Ranking 4 shapes of H₆⁵⁺

Shape I: Sites 1–6 are fixed at (0,2,1), (1,1,0), (1,3,0), (2,0,1), (2,2,1) and (3,3,2), in units of 2.8/√3.
Shape II: Sites 1–6 are fixed at (0,1,0), (1,0,1), (1,2,1), (2,1,0), (2,3,0) and (3,2,1), in units of 2.8/√3.
Shape III: Sites 1–6 are fixed at (0,1,1), (1,0,0), (1,0,2), (2,1,1), (2,3,1) and (3,2,2), in units of 2.8/√3.
Shape IV: Sites 1–6 are fixed at (0,0,0), (1,1,1), (2,2,0), (3,1,1), (4,2,0) and (5,3,1), in units of 2.8/√3.
Each site holds a proton. An electron in ℝ³ has H = −½Δ − Σ Zᵢ/rᵢ in atomic units, Zᵢ being the 6 charges and rᵢ its distances to them. How do I, II, III and IV rank by the ground energy E, and by E + U with the nuclear repulsion U?

Bounds are rounded outwards (lower ones down, upper ones up). Differences and the percentage come from the printed bounds.

First, each one's point group, its repulsion, and the upper bound from an atomic orbital exp(−Zᵢrᵢ) on the best site:
I (C₁): U = 6/2.8 + 3/√(31.36/3) + 2/√(62.72/3) + 3/√(86.24/3) + 1/5.6 is in [4.2462, 4.2463]. Site 5 feels the potential 3/2.8 + 2/3.23 ≈ 1.69, and gives E ≤ −2.17.
II (C₂h): U = 7/2.8 + 4/√(31.36/3) + 2/√(62.72/3) + 2/√(86.24/3) is in [4.5476, 4.5477]. Site 3 feels the potential 3/2.8 + 2/3.23 ≈ 1.69, and gives E ≤ −2.17.
III (C₁): U = 6/2.8 + 3/√(31.36/3) + 2/√(62.72/3) + 3/√(86.24/3) + 1/5.6 is in [4.2462, 4.2463]. Site 4 feels the potential 3/2.8 + 2/3.23 ≈ 1.69, and gives E ≤ −2.17.
IV (Ci): U = 5/2.8 + 2/√(31.36/3) + 2/√(62.72/3) + 3/√(86.24/3) + 2/√(156.8/3) + 1/√(274.4/3) is in [3.7824, 3.7825]. Site 3 feels the potential 2/2.8 + 1/3.23 + 1/4.57 + 1/5.36 ≈ 1.43, and gives E ≤ −1.91.

By Lieb's monotonicity theorem, E can't fall if none of the 15 distances shrinks.
E(I) ≤ E(IV): sending I's sites 1–6 to IV's 3, 2, 4, 1, 5, 6 stretches R₂₅ from 2.8 to 5.36, R₂₆ from 5.6 to 7.23, R₄₅ from 3.23 to 7.23 and R₄₆ from 5.36 to 9.56.
E(II) ≤ E(I): sending II's sites 1–6 to I's 1, 3, 2, 5, 4, 6 stretches R₃₆ from 3.23 to 5.6 and R₅₆ from 2.8 to 5.36.
E(II) ≤ E(III): going from one to the other stretches R₂₆ from 4.57 to 5.6, R₃₅ from 2.8 to 5.36 and R₃₆ from 3.23 to 4.57.

Write E = −k²/2. Relative to −½Δ + k²/2, each k/rᵢ has the eigenvalue 1/n on the nth shell of Sturmians (hydrogen orbitals with exponent k) about its site. Raising these to 1/(N+1) past shell N can only strengthen the attraction, and dropping them only weaken it, so finite matrices enclose E (Birman–Schwinger). The table has these enclosures, and how many of the 6 pairs they order.
N | I | II | III | IV | by E | by E+U | time
2 | [−3.59, −1.29] | [−3.59, −1.35] | [−3.59, −1.27] | [−3.58, −1.16] | 0 | 0 | 60 ms
4 | [−2.43, −2.00] | [−2.48, −2.14] | [−2.41, −1.97] | [−2.31, −1.71] | 0 | 0 | 0.1 s
6 | [−2.330, −2.256] | [−2.411, −2.362] | [−2.300, −2.229] | [−2.15, −1.97] | 5 | 5 | 0.5 s
8 | [−2.316, −2.290] | [−2.400, −2.378] | [−2.286, −2.260] | [−2.115, −2.068] | 6 | 6 | 1.3 s

With the best bounds above, the differences in E are I − II in [0.062, 0.110], III − I in [0.004, 0.056] and IV − III in [0.145, 0.218]. So II < I < III < IV. The widest enclosure is 18% of the least difference between II and IV, 0.263. The differences in E + U are I − IV in [0.215, 0.289], III − I in [0.003, 0.057] and II − III in [0.161, 0.210]. So IV < I < III < II.